Free energy of a lattice gas with plaquette interactions

Each site of the infinite square lattice is empty (0) or occupied (1). Every 2×2 block has Boltzmann weight 2 with no particle or four particles; 1 with one particle or just a pair along x; and is otherwise forbidden. Bound κ = lim Z^(1/N), where Z sums these weights on a rectangle of N sites with free boundaries. The free energy per site is −kT ln κ.

Bounds are rounded outwards (lower ones down, upper ones up), and the gaps between them come from the printed numbers.

Let λₙ and μₙ be the growth factors of Z per row on an open strip and on a cylinder, with rows of n sites along y. Building Z column by column instead uses a matrix S that is symmetric, because the weights are mirror symmetric. Rayleigh's principle for S, with half of a strip as trial vector, gives κ^(n−m) ≥ λₙ/λₘ for odd m < n, and tr Sⁿ gives κⁿ ≤ μₙ for even n (Calkin–Wilf).

Each growth factor is the top eigenvalue of a transfer matrix T. Rows equivalent under spatial symmetry form one class. Entry (i, j) sums the weights of all rows of class j that can follow one of class i. Rows that are forbidden, or that nothing can follow, are left out.

Strip of 1, on 0, 1: T = [1 1; 1 1], so λ₁ = 2.
Strip of 2, on 00, 01, 11: T = [2 2 0; 1 1 0; 0 0 2], so λ₂ = 3.
Cylinder of 2, joined both ways round, on 00, 01, 11: T = [4 2 0; 1 1 0; 0 0 4] has the characteristic factor x² − 5x + 2, so μ₂ = (5 + √17)/2 ≈ 4.5616.
Strip of 3, on 000, 001, 010, 011, 101, 111: T = [4 4 1 0 1 0; 2 3 0 0 1 0; 1 0 1 0 0 0; 0 0 0 2 0 0; 1 2 0 0 1 0; 0 0 0 0 0 4] has the characteristic factor x³ − 9x² + 15x − 5, so λ₃ ≈ 6.9434.
Cylinder of 3, on 000, 001, 011, 111: T = [8 6 0 0; 2 2 0 0; 0 0 2 0; 0 0 0 8] has the characteristic factor x² − 10x + 4, so μ₃ = 5 + √21 ≈ 9.5826.
Strip of 4, on 0000, 0001, 0010, 0011, 0101, 0110, 0111, 1001, 1011, 1111: T = [8 8 4 0 2 0 0 2 0 0; 4 6 1 0 1 0 0 2 0 0; 2 1 2 0 1 0 0 0 0 0; 0 0 0 4 0 0 0 0 2 0; 1 1 1 0 1 0 0 0 0 0; 0 0 0 0 0 2 0 0 0 0; 0 0 0 0 0 0 4 0 0 0; 2 4 0 0 0 0 0 2 0 0; 0 0 0 2 0 0 0 0 2 0; 0 0 0 0 0 0 0 0 0 8] has the characteristic factor x⁴ − 19x³ + 69x² − 63x + 16, so λ₄ ≈ 14.550.
Cylinder of 4, on 0000, 0001, 0011, 0101, 0111, 1111: T = [16 16 0 2 0 0; 4 5 0 1 0 0; 0 0 4 0 0 0; 1 2 0 1 0 0; 0 0 0 0 4 0; 0 0 0 0 0 16] has the characteristic factor x³ − 22x² + 33x − 6, so μ₄ ≈ 20.396.
Cylinder of 6, on 000000, 000001, 000011, 000101, 000111, 001001, 001011, 001111, 010101, 010111, 011011, 011111, 111111: T = [64 96 0 24 0 12 0 0 2 0 0 0 0; 16 28 0 9 0 4 0 0 1 0 0 0 0; 0 0 16 0 0 0 8 0 0 0 0 0 0; 4 9 0 6 0 0 0 0 1 0 0 0 0; 0 0 0 0 16 0 0 0 0 4 0 0 0; 4 8 0 0 0 4 0 0 0 0 0 0 0; 0 0 4 0 0 0 4 0 0 0 0 0 0; 0 0 0 0 0 0 0 16 0 0 0 0 0; 1 3 0 3 0 0 0 0 1 0 0 0 0; 0 0 0 0 4 0 0 0 0 4 0 0 0; 0 0 0 0 0 0 0 0 0 0 4 0 0; 0 0 0 0 0 0 0 0 0 0 0 16 0; 0 0 0 0 0 0 0 0 0 0 0 0 64] has the characteristic factor x⁵ − 103x⁴ + 1037x³ − 2951x² + 1630x − 120, so μ₆ ≈ 92.085.

Each eigenvalue lies between a Rayleigh quotient and the largest ratio (Tv)ᵢ/vᵢ of a positive vector (Collatz–Wielandt), and what follows uses those enclosures unrounded, or the exact values. The table skips some odd n, takes the best m, and gives the least gap so far in ln κ over the estimated entropy, Δ ≈ 0.207 per site.
n | m | κ ≥ | κ ≤ | gap/Δ | time
2 | 1 | 1.5000 | 2.1358 | 171% | <0.01 s
3 | 1 | 1.8632 | – | 66% | <0.01 s
4 | 3 | 2.0955 | 2.1252 | 6.8% | <0.01 s
5 | 3 | 2.1130 | – | 2.8% | <0.01 s
6 | 5 | 2.1239 | 2.1251 | 0.27% | <0.01 s
8 | 7 | 2.124988 | 2.125025 | 0.0084% | <0.01 s
10 | 9 | 2.1250234 | 2.1250248 | 0.00032% | 0.01 s
12 | 11 | 2.125024689 | 2.125024732 | 9.8×10⁻⁶% | 0.03 s
13 | 11 | 2.125024714 | – | 4.1×10⁻⁶% | 0.02 s

Parity matters here: λ₃/λ₂ = 2.314 exceeds κ and μ₃^(1/3) = 2.12403 is below κ. Strips and cylinders with rows along x give 2.1250226 ≤ κ ≤ 2.1250249 up to n = 10.

Altogether 2.125024714 ≤ κ ≤ 2.125024732, so 0.7537834324 ≤ ln κ ≤ 0.7537834409. With all weights raised to the powers 1 ∓ 0.0002, μ₁₂ gives κ ≤ 2.124792229 and κ ≤ 2.125257285. As ln κ is convex in that power, chords to κ ≥ 2.125024714 bound its slope, the mean log weight per site: 0.54704 ≤ ⟨ln w⟩ ≤ 0.54719. So the entropy has 0.20659 ≤ ln κ − ⟨ln w⟩ ≤ 0.20675.